Finite-size gap criteria for a 5-state chain with a matrix-product ground state

On an infinite chain with the states |0⟩, |1⟩, |2⟩, |3⟩, |4⟩, Ω has amplitudes ⋯A(s₁)A(s₂)⋯, where
A(0) = [[1,0,0], [0,2,0], [0,0,−2]]
A(1) = [[0,3,0], [0,0,1], [−1,0,0]]
A(2) = [[0,0,1], [1,0,0], [0,1,0]]
A(3) = [[0,2,0], [0,0,−2], [1,0,0]]
A(4) = [[1,0,0], [0,2,0], [0,0,1]]
In H = Σhᵢ, each h projects 2 adjacent sites on the kernel of their density matrix in Ω. Bound the bulk gap Δ.

All bounds are rounded outwards (lower ones down, upper ones up). The percentage width comes from the printed bounds, as does the percentage after “at least”, which is rounded down.

The entries of A(s₁)A(s₂) give the 2-site states that occur in Ω:
(1,1): |00⟩ + |04⟩ + 3|12⟩ − |21⟩ + |23⟩ + 2|32⟩ + |40⟩ + |44⟩
(1,2): 3|01⟩ + 2|03⟩ + 6|10⟩ + 6|14⟩ + |22⟩ + 4|30⟩ + 4|34⟩ + 3|41⟩ + 2|43⟩
(1,3): |02⟩ + 3|11⟩ − 6|13⟩ − 2|20⟩ + |24⟩ + 2|31⟩ − 4|33⟩ + |42⟩
(2,1): 2|02⟩ − |11⟩ + |13⟩ + |20⟩ + |24⟩ + 2|31⟩ − 2|33⟩ + 2|42⟩
(2,2): 4|00⟩ + 4|04⟩ + |12⟩ + 3|21⟩ + 2|23⟩ − 2|32⟩ + 4|40⟩ + 4|44⟩
(2,3): 2|01⟩ − 4|03⟩ − 2|10⟩ + |14⟩ + |22⟩ + 4|30⟩ − 2|34⟩ + 2|41⟩ − 4|43⟩
(3,1): 2|01⟩ − 2|03⟩ − |10⟩ − |14⟩ + |22⟩ + |30⟩ + |34⟩ − |41⟩ + |43⟩
(3,2): −2|02⟩ − 3|11⟩ − 2|13⟩ + 2|20⟩ + 2|24⟩ + 3|31⟩ + 2|33⟩ + |42⟩
(3,3): 4|00⟩ − 2|04⟩ − |12⟩ + |21⟩ − 2|23⟩ + |32⟩ − 2|40⟩ + |44⟩
They span 9 of 25 dimensions. Products of length 2 span all 3×3 matrices and 3 sites have exactly 9 zero-energy states. So on any longer stretch those differ only by their end indices, and Ω is the infinite chain's only one. The range of h is the orthogonal complement, spanned by these vectors:
|04⟩ − |40⟩; |00⟩ + |40⟩ − 2|44⟩; |04⟩ − 2|12⟩ + |23⟩ + 2|32⟩; |04⟩ − 2|21⟩ − 2|23⟩ − |32⟩ + |44⟩; 2|00⟩ − 2|04⟩ − |12⟩ − 3|21⟩ + 5|23⟩ − 2|32⟩ − |40⟩
|01⟩ + |03⟩ − |41⟩ − |43⟩; |01⟩ + |03⟩ − |10⟩ − |34⟩ + |41⟩ + |43⟩; |03⟩ − |10⟩ − |14⟩ − |22⟩ + |30⟩ + |34⟩ + |41⟩; |01⟩ − |03⟩ + |14⟩ − |22⟩ − 2|30⟩ + |34⟩ − |43⟩; 2|01⟩ + |10⟩ − |14⟩ − |22⟩ − |30⟩ − |34⟩ + |41⟩; |10⟩ − 2|14⟩ + 2|22⟩ − |30⟩ + |34⟩ + 2|41⟩ − |43⟩
|02⟩ − |20⟩ + |24⟩ + |33⟩; |11⟩ + |24⟩ − |31⟩ + |33⟩ + 2|42⟩; |02⟩ − |13⟩ + 2|20⟩ + |24⟩ − 2|31⟩; |02⟩ + 2|11⟩ + 2|20⟩ + |31⟩ + |33⟩ − |42⟩; 2|02⟩ − |13⟩ − 3|24⟩ + |31⟩ + 2|33⟩ + |42⟩

H² is H plus anticommutators, and only those of overlapping terms can be negative. Projectors obey {h₁,h₂} ≥ −c(h₁ + h₂), where c² is the largest eigenvalue x < 1 of h₁h₂. Its distinct blocks with such an x above 0:
On the 41 states connected to |000⟩ h₁ and h₂ have ranks 26 and 26; x = 0.7363
On the 42 states connected to |001⟩ h₁ and h₂ have ranks 27 and 27; x = 0.5470
On the 42 states connected to |002⟩ h₁ and h₂ have ranks 27 and 27; x = 0.7030
So c ≤ 0.859: H² ≥ (1 − 2c)H has coefficient −0.718 and fails.

Finite-size criteria. Let εₘ be the least nonzero level of m consecutive terms. Here ε₃ ≥ 0.1786, so for weights wⱼ the translates of (Σwⱼhⱼ)² sum to at least ε₃(Σwⱼ)²H/3, by Cauchy–Schwarz. That sum counts the products of terms n apart with weight qₙ = Σwⱼwⱼ₊ₙ. Compared with q₁H², it lacks only products of commuting terms, which are ≥ 0, and h² = h bounds its excess.
Knabe's flat weights: w = (1, 1, 1), q = (3, 2, 1), so 2H² + H ≥ (3²/3)·0.1786H, which is empty unless ε₃ > 1/3.
Gosset and Mozgunov's j(m + 1 − j): w = (3, 4, 3), q = (34, 24, 9), so 24H² + 10H ≥ (10²/3)·0.1786H, which is empty unless ε₃ > 3/10.

The transfer map E(X) = ΣA(s)XA(s)ᵀ is [[2,13,1], [1,8,5], [2,1,5]] on X₁₁,X₂₂,X₃₃ and [[4,−1,1], [1,−2,−3], [−1,1,−1]] on X₁₂,X₂₃,X₃₁ (likewise transposed). From (x − 12)(x² − 3x + 10)(x³ − x² − 5x − 15)² = 0 its top eigenvalue is λ = 12, with left eigenvector L = diag(1, 4, 3) and right R = diag(23, 17, 9). The next in modulus is 3.574, so the correlation length is 0.826.

One site has density matrix [[403,0,0,0,241], [0,258,0,−39,0], [0,0,152,0,0], [0,−39,0,281,0], [241,0,0,0,322]]/1416. A single mode Σₓe^(ikx)(Oₓ − ⟨O⟩)Ω is orthogonal to Ω, so Δ is at most its energy f/S, where f and S are the Fourier sums over all x of ⟨O₀†HOₓ⟩ and of the connected Cₓ = ⟨O₀†Oₓ⟩. Cₓ and S come from unrounded values. The 9 best distinct bounds from the |s⟩⟨t|, with k the best multiple of π/2 or π/3 for each O:
O | ⟨O⟩ | C₀, C₁, C₂ | f | k | S | Δ ≤
|0⟩⟨1| | 0 | 43/236, 1/708, 0.0112 | 0.2181 − 0.001866 cos k | 0 | 0.2138 | 1.02
|0⟩⟨3| | 0 | 281/1416, −289/8496, 7/708 | 0.21834 − 0.0095739 cos k | π | 0.29032 | 0.786
|0⟩⟨4| | 0.170 | 0.198, 0.0428, 0.0122 | 0.2474 + 0.02344 cos k | 0 | 0.3066 | 0.884
|1⟩⟨0| | 0 | 403/1416, 1/708, 0.0112 | 0.3056 − 0.04061 cos k | 0 | 0.3162 | 0.839
|1⟩⟨2| | 0 | 19/177, 3/472, −0.00469 | 0.1247 − 0.01445 cos k | π/3 | 0.1186 | 0.991
|1⟩⟨4| | 0 | 161/708, 149/5664, 0.0126 | 0.2443 − 0.004756 cos k | 0 | 0.3130 | 0.766
|3⟩⟨0| | 0 | 403/1416, −289/8496, 7/708 | 0.29256 − 0.027432 cos k | π | 0.37648 | 0.850
|3⟩⟨4| | 0 | 161/708, 0.0290, −29/22656 | 0.22897 + 0.037584 cos k | π/3 | 0.26360 | 0.940
|4⟩⟨1| | 0 | 43/236, 149/5664, 0.0126 | 0.2493 + 0.01335 cos k | 0 | 0.2678 | 0.981
Optimizing a plane wave of one tensor B that replaces the A's on 1, 2, 3 sites (36, 180, 900 parameters, 5 s) gives Δ ≤ 0.276, 0.241, 0.236 at k = 0.

The lower bounds from each length follow, but no length makes a finite-size criterion positive. A semidefinite program also finds a γ for which H² − γH splits into positive m-term pieces and positive distant products, so Δ ≥ γ.
m | largest matrix | εₘ ≥ | unknowns in the program | γ | seconds
2 | 42 | 0.1419 | 51 | fails (≈ −0.35) | 0.04
3 | 209 | 0.1786 | 2301 | 0.184 | 6

So 0.184 ≤ Δ ≤ 0.236, a width of 22% of the upper bound. The level ε₃ ≤ 0.1787, with 29, 54, 17% of its energy on successive terms, lies at least 2.8% below Δ: the ends put it inside the bulk gap.